Searching for the best lower bound from a fixed number of operators: one S–F σ bond and one unpaired electron of SF at 1.43 Å

SF, with its nuclei 1.43 Å apart along z. We keep 3 electrons in 3 localized ROHF/cc-pVTZ orbitals of the doublet, and freeze the other 22. Filled in the mean field: 1 = σ(S–F). Half filled: 2 = p(S). Empty: 3 = σ*(S–F).

Let a_p and b_p remove an up and a down electron from orbital p, and E_pq = a_p†a_q + b_p†b_q. Then H = Σ h_pq E_pq + ½ Σ (pq|rs) (E_pq E_rs − δ_qr E_ps) is defined by these rounded integrals, with h_pq = h_qp and (pq|rs) = (qp|rs) = (rs|pq). Any others are set to zero. That can drop small repulsion integrals, apart from their mean field, which we add to h. With that and the rounding, this H is only a model of the active space. Energies are in millihartree.
h11 = −2763, h22 = −1238, h33 = −1164, h13 = 152
(11|11) = 989, (11|22) = 406, (11|33) = 608, (22|22) = 472, (22|33) = 415, (33|33) = 497
(12|12) = 7, (13|13) = 132, (23|23) = 25
(11|13) = −177, (22|13) = 28, (33|13) = −44
(12|23) = 6

E₀ is the lowest energy of this finite-basis H for 3 electrons with total spin 1/2. ⟨H⟩ is linear in the moments γ_pq = ⟨E_pq⟩ and Γ(pq|rs) = ⟨E_pq E_rs⟩ − δ_qr γ_ps, the spin-free one- and two-electron reduced density matrices (RDMs). As H is real, we can take the state to be real, with γ_pq = γ_qp and Γ(pq|rs) = Γ(rs|pq) = Γ(qp|sr). Minimizing ⟨H⟩ over all values of the moments that meet a chosen set of necessary conditions is a semidefinite program, and gives a lower bound (the variational 2-RDM method, or bootstrap).

Our operators are the excitations E_pq, the triplet excitations M_pq = √6 b_p†a_q, the singlet pairs S_pq = b_q a_p + b_p a_q, the triplet pairs T_pq = √6 a_q a_p, the hole pairs S† and T†, and c_p = √2 a_p and c†. The square roots only clear fractions. Averaging a state over all directions of its spin leaves γ and Γ unchanged, so we always do so, for trial states too. Then γ and Γ determine the averages of our operators' products. Normal ordering gives
⟨E_pq†E_rs⟩ = δ_pr γ_qs + Γ(qp|rs)
⟨M_pq†M_rs⟩ = 3δ_pr γ_qs − Γ(qp|rs) − 2Γ(qs|rp)
⟨S_pq†S_rs⟩ = Γ(pr|qs) + Γ(ps|qr)
For holes, add 2δ_pq w_rs + 2δ_rs w_pq − δ_ps w_rq − δ_rq w_ps to each Γ(pq|rs), where w = δ − γ.

The N-representability conditions that we impose are:
- Sum rules, two for the number of electrons and one for the total spin: R = Σ γ_pp − 3, R_pq = Σ_r Γ(pq|rr) − 2γ_pq and V = Σ Γ(pq|qp) are zero.
- Box bounds: 0 ≤ γ_pp ≤ 2, 0 ≤ Γ(pp|qq) ≤ 4, and any other γ is within ±1 and Γ within ±2.
- ⟨A†A⟩ ≥ 0 for each single operator A above.
- The square O†O has ⟨O†O⟩ ≥ 0 for every real combination O of the operators in a chosen basis, so that their moment matrix ⟨A†B⟩ is positive semidefinite. It has a block for each type of operator, and the constant 1 counts as type E. Complete blocks give the P (S, T), Q (S†, T†) and G (E, M) conditions.

This H is small enough to diagonalize, so we do that first. To make a trial state, we take the main kets of the exact lowest state, and optimize and round their amplitudes. This trial state, which we don't normalize, gives an upper bound. In its kets, pq creates the singlet pair a_p†b_q† + a_q†b_p†, pp creates a_p†b_p†, and a lone p creates a_p†.
ψ = 500|11 2⟩ − 25|33 2⟩ − 3|12 3⟩
Its energy is U ≈ −4976.528, and its correlation energy, counted from its first ket, is 6.5. The orbitals hold 1.99, 1.00 and 0.01 electrons. By the gap we mean U minus the lower bound, and by a gain or loss a rise or fall of the lower bound. We also solve with complete blocks beforehand, and use that bound and E₀ to judge our progress and decide when to stop.

We start with an empty basis. The bound is then −6294.

We may add 9 operators, and want the smallest gap. We first choose them greedily. At each step we look for single operators or small groups that would rule out the current minimizer, and shortlist them, mainly by cheap estimates that use ψ. We try each candidate by solving again, and keep the one that raises the bound most per operator. Those that we show or work through are picked afterwards: the winner, and a sample that favours large gains and violations. Choices are made before rounding, and ties or very near ties are broken arbitrarily. Gains, losses and computed bounds follow from the rounded gaps, so a very small gain or loss shows as zero. Moments, matrix entries, weights and other diagnostics are each rounded from unrounded values, so they can disagree in the last digits, or show as zero when small. Numbers are computed in floating point unless they are called proved. Proved bounds are rounded outwards, and the windows between them come from the printed numbers, as do percentages. By the minimizer we mean the optimal moments, taken near their analytic centre if they aren't unique.

In tables, O combines the new operators, and perhaps some already in the basis, so that its square has a negative average at the minimizer.

Steps 1 and 2, showing only what we keep:
step | gap | add | O | ⟨O†O⟩ | in ψ | gain
1 | 1317 | M11, M13 | M11 + M13 | −18 | <0.1 | 660
2 | 657 | M33 | M13 + M33 | −12 | <0.1 | 282

The dual solution is a certificate: it writes ⟨H⟩ as the bound plus nonnegative terms, such as weighted squares. A term's slack is its value in ψ, so the slacks add up to the gap and show where the bound, or ψ, falls short. In a tight certificate, an operator's square can therefore have a large weight only if the operator nearly annihilates ψ. A certificate's split into squares isn't unique, so squares that we quote in different places can come from different splits.

Step 3. The gap is 375. We try 22 candidates, and show 8.
(a) The minimizer has Γ(13|13) = −2 (−0.10 in ψ; coefficient 132 in ⟨H⟩, counting every term with this moment), γ11 = 2, γ33 = 0, Γ(11|33) = 0 and Γ(13|31) = 0. For O = M13 − 0.6 M31,
⟨O†O⟩ = [3γ33 − 2Γ(11|33) − Γ(13|31)] + 0.36[3γ11 − 2Γ(11|33) − Γ(13|31)] + 3.6Γ(13|13) = 0.00 + 2.16 − 7.20 = −5.04, against 1.8 in ψ.
Adding M31 would constrain Γ(13|13) and γ13, whose box-bound terms have slack 251 + 6 = 257. It gains 263.
(b) The minimizer has Γ(11|11) = 2 and Γ(33|33) = 0. For O = S11† + 0.6 S33†,
⟨O†O⟩ = [4 − 4γ11 + 2Γ(11|11)] + 0.36[4 − 4γ33 + 2Γ(33|33)] + 2.4Γ(13|13) = 0.00 + 1.44 − 4.80 = −3.36, against 1.2 in ψ.
Adding S11† and S33† would constrain Γ(13|13), whose box-bound term has slack 251. They gain 256.
Gains from other candidates: E13 and E31 → 250; M12, M21 and M23 → 49; M22 → 29; S11, S22 and S33 → 311; S13 and S22 → 24; S11†, S22† and S33† → 318.
We keep M31, which moves an electron from σ(S–F) to σ*(S–F) and flips its spin. To see why M13 and M31 go together, note that M13|33 2⟩ = −M31|11 2⟩. These kets have amplitudes −25 and 500 in ψ, so they cancel in M13 − 0.05 M31. Its square averages to 0.00011 in ψ, against 0.015 for M13 alone. The new certificate has M31 in the square of M13 + 0.16 M11 + 0.11 M33 − 0.05 M31, with weight 425, and its cross terms with M31 supply all of the coefficient 132 of Γ(13|13) in ⟨H⟩.

Step 4. The gap is 112.3. We try 22 candidates, and show 12.
(a) The minimizer has Γ(12|32) = −2 (0.00 in ψ; coefficient 12 in ⟨H⟩), Γ(23|23) = −2 (0.00 in ψ; coefficient 25 in ⟨H⟩), Γ(12|23) = −2 (−0.01 in ψ; coefficient 12 in ⟨H⟩), γ22 = 1, γ33 = 0.01, Γ(12|21) = −0.99 and Γ(23|32) = 0. For O = E12 + E23 + 0.9 E32,
⟨O†O⟩ = [γ22 + Γ(12|21)] + [γ33 + Γ(23|32)] + 0.81[γ22 + Γ(23|32)] + 2Γ(12|32) + 1.8Γ(12|23) + 1.8Γ(23|23) = 0.01 + 0.01 + 0.81 − 4.00 − 3.60 − 3.60 = −10.37, against 0.8 in ψ.
Adding E12, E23 and E32 would constrain Γ(23|23), Γ(12|32) and Γ(12|23), whose box-bound terms have slack 50 + 24 + 24 = 98. They gain 94.4.
(b) The minimizer has Γ(22|22) = 0 and Γ(33|33) = 0.01. For O = S22 + S33,
⟨O†O⟩ = 2Γ(22|22) + 2Γ(33|33) + 4Γ(23|23) = 0.00 + 0.02 − 8.00 = −7.98, against 0.01 in ψ.
Adding S22 and S33 would constrain Γ(23|23), whose box-bound term has slack 50. They gain 50.0.
Gains from other candidates: E23 and E32 → 47.2; M12, M21 and M23 → 58.9; M12 and M23 → 24.0; M12, M23 and M32 → 93.7; M22 → 23.8; M23 and M32 → 48.1; S11, S22 and S33 → 63.9; S11†, S13† and S22† → 38.2; S11† and S22† → 14.0; S11†, S22† and S33† → 62.4.
We keep E12, E23 and E32. The new certificate has E32 in the square of E23 + 0.48 E12 + 0.17 E32, with weight 73, and its cross terms with E32 supply all of the coefficient 25 of Γ(23|23) in ⟨H⟩.

Step 5. The gap is 17.92. We try 17 candidates.
The off-diagonal moments that lower the minimizer's energy most, relative to ψ, are Γ(11|13) = 0.05 (0.01 in ψ; coefficient −354 in ⟨H⟩), Γ(12|12) = −2 (0.00 in ψ; coefficient 7 in ⟨H⟩), Γ(13|13) = −0.128 (−0.100 in ψ; coefficient 132 in ⟨H⟩) and Γ(23|23) = −0.13 (0.00 in ψ; coefficient 25 in ⟨H⟩).
As a check, we then solve for each operator not yet in block E, with these gains: the constant → 0.00; E11 → 0.00; E13 → 0.00; E21 → 13.85; E22 → 0.00; E31 → 0.00; E33 → 0.00.
And for each not yet in block M: M12 → 0.00; M21 → 0.00; M22 → 0.55; M23 → 0.00; M32 → 0.00.
The best of these is also the best of our candidates. We keep E21, which moves an electron from σ(S–F) to p(S).

Step 6. The gap is 4.07. We try 1 candidate.
Terms with most slack, taking at most one from each block: the square of E23 + 0.35 E12 + 0.16 E32 + 0.03 E21 with weight 81 has 2.1; the square of S11† with weight 91 has 0.9; the square of M13 + 0.39 M33 − 0.07 M31 + 0.07 M11 with weight 189 has 0.6.
Gains from some candidates: M22 → 0.19.
We keep M22, which flips the spin in p(S).

With 9 operators added, the bound is −4980.41 and the gap is 3.88.

Later choices can make earlier ones redundant, so we next try swaps. We take out each of the added operators in turn, try up to 20 likely others in its place, and list the best of them. For up to seven rounds we make the best swap, unless it gains very little. After the first round, a table may show only the best swap and a random sample of the others.

Swap 1. The gap is 3.88.
Slack in each block or other part of the certificate, leaving out any that rounds to zero: single operators 1.01, E 2.33, M 0.54.
take out | gap without it | put in | gap then
E12 | 27.28 | – | –
E21 | 17.37 | – | –
E23 | 62.4 | – | –
E32 | 51.2 | – | –
M11 | 650 | – | –
M13 | 603 | – | –
M22 | 4.07 | – | –
M31 | 258.1 | – | –
M33 | 135.9 | – | –
These swaps would gain very little, if anything, so we stop.

A greedy search favours the blocks that it has already opened. So for each block that lacks more than 3 operators at the start, we also try filling it first, and using the others only once it stops gaining. In both stages we undo any last steps that gain little per operator. These are the operators picked, with the gap after each:
Block E first: E13 and E22 → 918; E11 → 632; E31 → 359; the constant → 118.8; E12, E23 and E32 → 23.48; E21 → 9.51.
Block M first: M11 and M13 → 657; M33 → 375; M31 → 112.3; M12, M23 and M32 → 18.64; M21 → 3.55; M22 → 2.492.
Block S first: S11 and S13 → 836; S33 → 568; S22 → 480; S12 and S23 → 432; S11† and S13† → 6.01; S33† → 1.257.
Block S† first: S11† and S13† → 657; S33† → 260.0; S22† → 175.1; S12† and S23† → 137.9; S13 and S33 → 3.48; S22 → 1.427.
We also try a beam search, with a tighter shortlist. It extends each basis by only its most promising candidates, and keeps the best four such bases of each size, counting those with equal gaps as one. It picks these, with the gap after each: M11, M13 and M33 → 375; M31 → 112.3; M22 → 88.5; S11, S13, S22 and S33 → 0.477.

We can also work downwards, by completing blocks and then repeatedly dropping the new operators that the certificate needs least, until few enough are left:
blocks completed | new operators | gap with them all | left after pruning | gap
all | 43 | 0.068 | M13, M22, M31, M33, S11, S22, S11†, S13†, S33† | 74.2
We also try completing block E, but even that doesn't beat the greedy choice, so we don't prune it.

The best choice that we kept is M11, M13, M22, M31, M33, S11, S13, S22 and S33, with a gap of 0.477 against the greedy 3.88. It has 5 operators in common with the greedy choice.

Completing every block, which gives all of P, Q and G, would leave a gap of 0.068. Adding the T1 and T2 conditions as well, ⟨O†O + OO†⟩ ≥ 0 for every cubic O, would leave 0.013.

For a proof in whole numbers, we take the conditions that we chose, and leave out operators or split blocks wherever that loses little. We then search for whole numbers near their sum-of-squares certificate for 100⟨H⟩, by lattice reduction and simulated annealing, having found nothing good enough for 10⟨H⟩, 20⟨H⟩ or 40⟨H⟩. Each Gram matrix Z below is given by its lower triangle. It is positive semidefinite, since in Gaussian elimination every pivot is positive, and so Σ Z_AB ⟨A†B⟩ ≥ 0.

M13: 42632
M33: 600 8130
M11: 6881 −1439 1424
M31: −2148 −148 −325 110
M22: −315 55 −60 15 3
Pivots: 42632, 8122, 23, 0.05, 0.01

S22: 13232
S13: 300 11249
S33: 625 −2772 767
S11: 175 −266 78 9
Pivots: 13232, 11242, 47, 0.03

Single squares, with |O|² = O†O: 2260|M12|² + 36217|S13†|² + 1320|S11†|²
Sum rules: −139997 R + 49704 R11 + 5000 R13 − 4704 R22 + 46236 R33 + 1360 V
Subtract the averages of all these from 100⟨H⟩. For example, these coefficients of 100⟨H⟩ split as follows:
γ13: 30400 = 40398 (M) − 10000 (sum rules) + 2 (remainder)
Γ(11|13): −35400 = −39336 (M) − 1064 (S) + 5000 (sum rules)
Γ(12|21): 700 = −2260 (single squares) + 240 (M) + 2720 (sum rules)
Γ(12|23): 1200 = 1200 (M)
Γ(13|13): 13200 = 12888 (M) + 312 (S)
Γ(13|22): 5600 = 600 (M) + 5000 (sum rules)
Γ(23|32): 2500 = −220 (M) + 2720 (sum rules)
The remainder is −497705 + 2γ13 + 489Γ(22|22) + 78Γ(22|33) + 110Γ(33|33), which by the box bounds is at least −497707.
So E₀ ≥ −497707/100. The computed bound was −4977.005, so this shorter proof gives up 0.065.

With the trial state, we have proved −4977.070 ≤ E₀ ≤ −4976.527, a window of 0.543, or 8.4% of ψ's correlation energy. Our earlier diagonalization gave E₀ ≈ −4976.540, so the lower bound is off by 0.530 and the upper by 0.013.